Six quantum particles joined as a network of 9 bonds: bounds from springs

Six distinguishable particles of mass 1, except that numbers 5 and 6 have mass 10, move in the two-dimensional continuum at zero total momentum. They are bonded along 12, 13, 14, 15, 16, 23, 24, 34, 56, and H = Σpᵢ²/2mᵢ + Σ_bonds v(r), with ħ = 1. Bound the ground-state energy E for v = −1/√r and v = r⁴.

Bounds are rounded outwards (lower ones down, upper ones up), and the constants in their formulas in the safe direction; error margins can move even an exact value by one in its last digit. Percentages come from the printed numbers.

If the kinetic energy is at least Σap², with each p conjugate to its bond, then E is at least the sum of the lowest levels e(a) of ap² + v. The naive split divides each particle's 1/2m equally among its bonds. Any springs kr²/2 on the bonds give a split that wastes nothing: if their ground state has ⟨r²⟩ = D on a bond, then a = kD²/2 and p = Σₗ⟨rₗ·r⟩pₗ/⟨r²⟩ (optimized Hall–Post). In the tables D, a and e are rounded down in turn, and sums count each bond of a row. For k = 1 the normal modes' z = ω² solve (10z − 3)(z − 4)²(10z² − 61z + 24) = 0, and are 0.300, 0.423, 4, 4, 5.68, so Σω = ΣD ≈ 7.581.
bonds | naive a | D | a
12, 13, 14 | 1/10 + 1/6 = 4/15 | 0.94322 | 0.44483
15, 16 | 1/10 + 1/40 = 1/8 | 0.69289 | 0.24004
23, 24, 34 | 1/6 + 1/6 = 1/3 | 0.99999 | 0.49999
56 | 1/40 + 1/40 = 1/20 | 0.36514 | 0.06666

For v = −1/√r, scaling gives e(a) ≥ −0.645655/a^(1/3). The best springs obey k ∝ 1/D^(5/4), solved by iteration (0.04 s) and rounded.
bond | naive e | e at k = 1 | tuned k | D | a | e
12 (×3) | −1.0032 | −0.8459 | 0.076 | 3.3594 | 0.4288 | −0.8563
15 (×2) | −1.2914 | −1.0389 | 0.2 | 1.5590 | 0.2430 | −1.0347
23 (×3) | −0.9312 | −0.8135 | 0.063 | 3.8851 | 0.4754 | −0.8273
56 | −1.7526 | −1.5924 | 1 | 0.4264 | 0.0909 | −1.4360
Summing over bonds gives E ≥ −10.1386 (naive), −8.6484 (k = 1) and −8.5562 (tuned k). Parabolas α + 2.68 kr²/2 that touch v lie above it, so envelope theory gives Σα + Σω ≤ −10.4353 + 2.5503 × √2.68, and E ≤ −6.2602. A Gaussian with variances sD has ⟨H⟩ ≤ 0.63757/s − 7.6048/s^(1/4), so E ≤ −8.2094 at s = 0.233. Write it as exp(−ρ²/4s). Any function of this hyperradius ρ sees at most −0.25503∇² − 13.086/√ρ in 10 dimensions, the operator that reproduces those terms, so E ≤ −8.2893. A sum of 50 Gaussians reaches −8.4186 (12 s).
Thus −8.5562 ≤ E ≤ −8.4186. Relative to the best upper bound, the three splits fall short by 20%, 2.7% and 1.6%, and the envelope misses by 26%. Tuning the springs closes 40% of the gap left at k = 1.

For v = r⁴, scaling gives e(a) ≥ 2.34482 a^(2/3). The best springs obey k ∝ D, solved by iteration (0.05 s) and rounded.
bond | naive e | e at k = 1 | tuned k | D | a | e
12 (×3) | 0.971 | 1.3663 | 0.96 | 0.96475 | 0.44675 | 1.3703
15 (×2) | 0.586 | 0.9056 | 0.78 | 0.78830 | 0.24235 | 0.9114
23 (×3) | 1.127 | 1.4771 | 1 | 1.00503 | 0.50504 | 1.4870
56 | 0.318 | 0.3854 | 0.48 | 0.47946 | 0.05517 | 0.3398
Summing over bonds gives E ≥ 7.784 (naive), 10.7268 (k = 1) and 10.7345 (tuned k). Parabolas α + 2.53 kr²/2 that touch v lie below it, so envelope theory gives Σα + Σω ≥ −2.886 + 7.253 × √2.53, and E ≥ 8.650. A Gaussian with variances sD has ⟨H⟩ ≤ 1.8134/s + 58.363 s², so E ≤ 10.902 at s = 0.25. Functions of its hyperradius see at most −0.72536∇² + 0.48636 ρ⁴ in 10 dimensions, so E ≤ 10.843. A sum of 50 Gaussians reaches 10.797 (2.2 s).
Thus 10.7345 ≤ E ≤ 10.797. Relative to the best upper bound, the three splits fall short by 28%, 0.65% and 0.58%, and the envelope misses by 20%. Tuning the springs closes 11% of the gap left at k = 1.